Pairing of 33 active electrons in shells of a cubic grain: quasi-spin bounds

Above four frozen levels, the model keeps seven levels at ε = 0, 2, 5, 6, 7, 9, 10 (in model units), with room for 1, 6, 3, 3, 3, 6, 3 time-reversed pairs. Of the 33 electrons, one in level 6 stays unpaired (seniority 1), and its fixed energy 9 is left out. With p_j pairs in level j, and S₊ = Σ S_j₊ creating a pair in any state,
H = 4 p₂ + 10 p₃ + 12 p₄ + 14 p₅ + 18 p₆ + 20 p₇ − G S₊S₋, G = 0.2.
Bound the lowest energy E in this sector.

Bounds are rounded outwards (lower ones down, upper ones up), and the terms that go into them to the safe side. Gaps come from the printed numbers, unless stated otherwise.

Blocking leaves Ω = 1, 6, 3, 3, 3, 5, 3 places for 16 pairs. The levels are quasi-spins 1/2, 3, 3/2, 3/2, 3/2, 5/2, 3/2, with S_j₊S_j₋ = p_j(Ω_j − p_j + 1). The Fermi sea p = (1, 6, 3, 3, 3, 0, 0) gives E ≤ 132 − 0.2·(1·1 + 6·1 + 3·1 + 3·1 + 3·1) = 128.8. The total quasi-spin is ≤ 12, so its Casimir gives S₊S₋ ≤ 16·9 = 144 and E ≥ 132 − 0.2·144 = 103.2. The state φ that attains 144 fills each level to 2/3, and has energy (2/3)·282 − 28.8 ≤ 159.200.

Schur complement. The state φ draws 16 of 24 places without replacement, so its energy variance is (16·8/23)·[4236/24 − (282/24)²] ≤ 213.9131. Orthogonal to φ the quasi-spin is ≤ 11, so S₊S₋ ≤ 15·8 and H ≥ 132 − 0.2·120 = 108. The lower root of (159.2 − E)(108 − E) = 213.9131 gives E ≥ 104.116.

Cauchy–Schwarz. Here the hole ordering S₊S₋ = S₋S₊ + 8 does better. With weights w = 0.0115, 0.0896, 0.0811, 0.1112, 0.1766, 0.3316, 0.1984 of sum 1, S₋S₊ ≤ Σ S_j₋S_j₊/w_j, so H ≥ Σ f_j(p_j) − 1.6 with convex f_j:
f₁ = −(0.2/0.0115)(p + 1)(1 − p), increments 17.391
f₂ = 4 p − (0.2/0.0896)(p + 1)(6 − p), increments −4.929, −0.464, 4.000, 8.464, 12.929, 17.393
f₃ = 10 p − (0.2/0.0811)(p + 1)(3 − p), increments 7.534, 12.466, 17.398
f₄ = 12 p − (0.2/0.1112)(p + 1)(3 − p), increments 10.201, 13.799, 17.396
f₅ = 14 p − (0.2/0.1766)(p + 1)(3 − p), increments 12.867, 15.133, 17.398
f₆ = 18 p − (0.2/0.3316)(p + 1)(5 − p), increments 16.191, 17.397, 18.603, 19.809, 21.016
f₇ = 20 p − (0.2/0.1984)(p + 1)(3 − p), increments 18.992, 21.008, 23.024
The 16 smallest increments end at 17.397 (next: 17.398) and give p = (1, 6, 2, 3, 2, 2, 0), so E ≥ 0 + 24 + 12.6017 + 36 + 24.6024 + 30.5717 − 3.0242 − 1.6 ≥ 123.151.

Two-level pieces. Write H as a sum of six pieces, each with one step of the spectrum and a share of G, so that E is at least the sum of their minima. With q pairs above level k, a piece is tridiagonal in q, for two quasi-spins that Perron–Frobenius makes maximal.
k | piece | quasi-spins | q | lowest ≥
1 | 4 q − 0.002 S₊S₋ | 1/2, 23/2 | 15 to 16 | 59.7278
2 | 6 q − 0.002 S₊S₋ | 7/2, 17/2 | 9 to 16 | 53.8236
3 | 2 q − 0.024 S₊S₋ | 5, 7 | 6 to 14 | 10.2830
4 | 2 q − 0.05 S₊S₋ | 13/2, 11/2 | 3 to 11 | 3.1764
5 | 4 q − 0.12 S₊S₋ | 8, 4 | 0 to 8 | −3.6580
6 | 2 q − 0.002 S₊S₋ | 21/2, 3/2 | 0 to 3 | −0.1926
Piece 1 has diagonal (59.728, 63.744) and off-diagonal −0.002·(√128). Shifted by −59.7278, its pivots are 0.000200, 1.5 > 0.
Piece 2 has diagonal (53.824, 59.816, 65.816, 71.824, 77.84, 83.864, 89.896, 95.936) and off-diagonal −0.002·(√560, √924, √1080, √1040, √840, √540, √224). Shifted by −53.8236, its pivots are 0.000400, 0.392, 12.0, 18.0, 24.0, 30.0, 36.1, 42 > 0.
Piece 6 has diagonal (−0.192, 1.784, 3.768, 5.76) and off-diagonal −0.002·(√288, √420, √336). Shifted by 0.1926, its pivots are 0.000600, 0.0566, 3.93, 6.0 > 0.
Summing all six, E ≥ 123.160.

Barta. No off-diagonal element of H is positive, so E is at least the least local energy Hψ/ψ of any ψ > 0. With the amplitude Π x_j^p_j on each placement of the 16 pairs, Hψ/ψ = Σ 2ε_j p_j − G[16 + (Σ p_j/x_j)(Σ (Ω_j − p_j) x_j)]. For x = 1, 0.8013, 0.5034, 0.4064, 0.358, 0.1052, 0.1052, the five lowest of the 1,323 fillings p and the highest are
(0, 0, 3, 3, 2, 5, 3): 244 − 0.2·(16 + 94.9736·6.1658) ≥ 123.682
(1, 1, 3, 3, 0, 5, 3): 220 − 0.2·(16 + 91.635·5.0805) ≥ 123.689
(1, 6, 0, 1, 0, 5, 3): 186 − 0.2·(16 + 86.9941·3.397) ≥ 123.696
(1, 6, 1, 0, 0, 5, 3): 184 − 0.2·(16 + 86.52·3.3) ≥ 123.696
(1, 6, 3, 3, 3, 0, 0): 132 − 0.2·(16 + 30.2091·0.8416) ≥ 123.715
(0, 4, 3, 3, 3, 0, 3): 184 − 0.2·(16 + 55.2303·3.1286) ≥ 146.241
So E ≥ 123.682.

The projected BCS state (S₁₊ + 0.77 S₂₊ + 0.42 S₃₊ + 0.3 S₄₊ + 0.19 S₅₊ + 0.034 S₆₊ + 0.023 S₇₊)¹⁶|blocked⟩/16! has a squared norm of about 1.87×10⁻¹¹, the t¹⁶ coefficient of (1 + t) (1 + 0.5929 t)⁶ (1 + 0.1764 t)³ (1 + 0.09 t)³ (1 + 0.0361 t)³ (1 + 0.001156 t)⁵ (1 + 0.000529 t)³. It has ⟨p⟩ ≈ 0.995, 5.95, 2.92, 2.84, 2.62, 0.520, 0.148 and, from unrounded values, Σ 2ε_j⟨p_j⟩ ≤ 136.16611 and ⟨S₊S₋⟩ ≥ 44.59702, so E ≤ 136.16611 − 0.2·44.59702 ≤ 127.2468. Barta's least and greatest local energies Hψ/ψ for a converged ψ > 0 (1,323 components, 50 ms) give 127.1341 ≤ E ≤ 127.1342, with ⟨p⟩ ≈ 0.995, 5.95, 2.91, 2.84, 2.63, 0.530, 0.147. That upper bound is a gain of 1.6658 on the sea, of which this projected state misses 6.8%.

The column G = 0.2 gives the gap from each lower bound above to 127.1342, as a share of that gain. The other two use their own gains, and retuned, unrounded bounds.
method | G = 0.05 | G = 0.2 | G = 0.8 | time
Casimir | 14154% | 1437% | 80% | <1 ms
Schur | 19631% | 1382% | 55% | <1 ms
Cauchy–Schwarz | 982% | 239% | 55% | 90 ms
two-level pieces | 153% | 239% | 9.2% | 0.2 s
Barta | 583% | 207% | 6.0% | 90 ms